Quantum free energy of a triangle of quartic wells at T = 1

With ħ and Boltzmann's constant 1, H = (p_x² + p_y² + p_z²)/2 + V on the whole of space, and V = −(1/2)xy − (1/2)xz − (1/2)yz + (1/4)x⁴ + (1/4)y⁴ + (1/4)z⁴. Bound F = −T ln Z, where Z = tr e^(−H/T).

Bounds are rounded outwards (lower ones down, upper ones up), and the gaps between them come from the printed numbers, unless stated otherwise.

Take a Gaussian state centred at 0 with covariances [2/3, 1/6, 1/6; 1/6, 2/3, 1/6; 1/6, 1/6, 2/3] in position and [6/5, 0, 0; 0, 6/5, 0; 0, 0, 6/5] in momentum. By Wick, ⟨x⁴⟩ = 4/3, ⟨y⁴⟩ = 4/3, ⟨z⁴⟩ = 4/3, ⟨xy⟩ = 1/6, ⟨xz⟩ = 1/6 and ⟨yz⟩ = 1/6, so ⟨H⟩ = 9/5 + 1/3 + 1/3 + 1/3 − 1/12 − 1/12 − 1/12 = 51/20. The covariances' product has eigenvalues (n + ½)² = 3/5, 3/5, 6/5, and those Bose occupations give the entropy S = Σ[(n + 1)ln(n + 1) − n ln n] ≈ 2.3823. Any state has ⟨H⟩ − TS ≥ F (Gibbs–Bogoliubov), so F ≤ 0.1677.

Oscillator states |n,m,l⟩ of frequencies 4/3, 4/3 and 4/3 have ⟨H⟩ = (27/128)n² + (27/128)m² + (27/128)l² + (337/384)n + (337/384)m + (337/384)l + 337/256, whose lowest values are 1.316, 2.405, 2.405, 2.405, 3.493, 3.493, 3.493. By Peierls's inequality their Boltzmann factors sum to at most Z, so all those with n, m, l ≤ 9 together give F ≤ 0.2583.

From below, V = (2/3)x² − (1/2)xy − (1/2)xz + (2/3)y² − (1/2)yz + (2/3)z² − 4/3 + P with P = (1/4)(x² − 4/3)² + (1/4)(y² − 4/3)² + (1/4)(z² − 4/3)² ≥ 0. Dropping P lowers every level, and leaves a harmonic well with floor −4/3, Hessian [4/3, −1/2, −1/2; −1/2, 4/3, −1/2; −1/2, −1/2, 4/3] and ω² = 1/3, 11/6, 11/6. The floor plus Σ T ln(2 sinh(ω/2T)), about −1.3333 − 0.5355 + 0.3783 + 0.3783, gives F ≥ −1.1122.

Another split, picked for its gap in a larger basis, is V = (5/4)x² − (1/2)xy − (1/2)xz + (5/4)y² − (1/2)yz + (5/4)z² − 75/16 + P with P = (1/4)(x² − 5/2)² + (1/4)(y² − 5/2)² + (1/4)(z² − 5/2)². Now keep P, and let Π project on the harmonic well's states of few quanta. The levels of ΠHΠ bound F from above. Replacing P by the smaller PΠ(ΠPΠ)⁻¹ΠP (Bazley–Fox) bounds it from below, and changes only finitely many harmonic levels, so the rest sum exactly. Gaps are relative to the estimated mean energy above V's minimum, Δ ≈ 3.20.
quanta | states | F ≥ | F ≤ | gap/Δ | time
1 | 4 | −1.675 | 0.617 | 72% | 0.01 s
2 | 10 | −0.940 | 0.273 | 38% | 0.02 s
3 | 20 | −0.430 | 0.116 | 17% | 0.02 s
4 | 35 | −0.177 | 0.052 | 7.2% | 0.04 s
6 | 84 | −0.034 | 0.011 | 1.4% | 0.1 s
8 | 165 | −0.0099 | −0.0019 | 0.25% | 0.3 s
11 | 364 | −0.00572 | −0.00505 | 0.021% | 2 s
14 | 680 | −0.005431 | −0.005369 | 0.0019% | 6 s
With 20 states the first levels lie in [1.14, 1.19], [1.68, 1.76], [2.08, 2.53], [2.47, 2.53], [2.47, 2.81], [2.86, 3.46], [2.86, 3.46]. With the first split, 84 states would leave an unrounded gap of 6.8% of Δ. That split's harmonic bound beats the first row's lower bound.

These are the bounds on F over a range of temperatures, with each simple method's parameters chosen anew.
T | harmonic: F ≥ | 680 states | Gaussian: F ≤ | Peierls: F ≤
2 | −4.998 | [−3.277, −3.265] | −2.940 | −2.921
1 | −1.113 | [−0.006, −0.005] | 0.168 | 0.259
1/2 | 0.108 | [0.932, 0.933] | 1.027 | 1.136
1/4 | 0.429 | [1.133, 1.134] | 1.193 | 1.283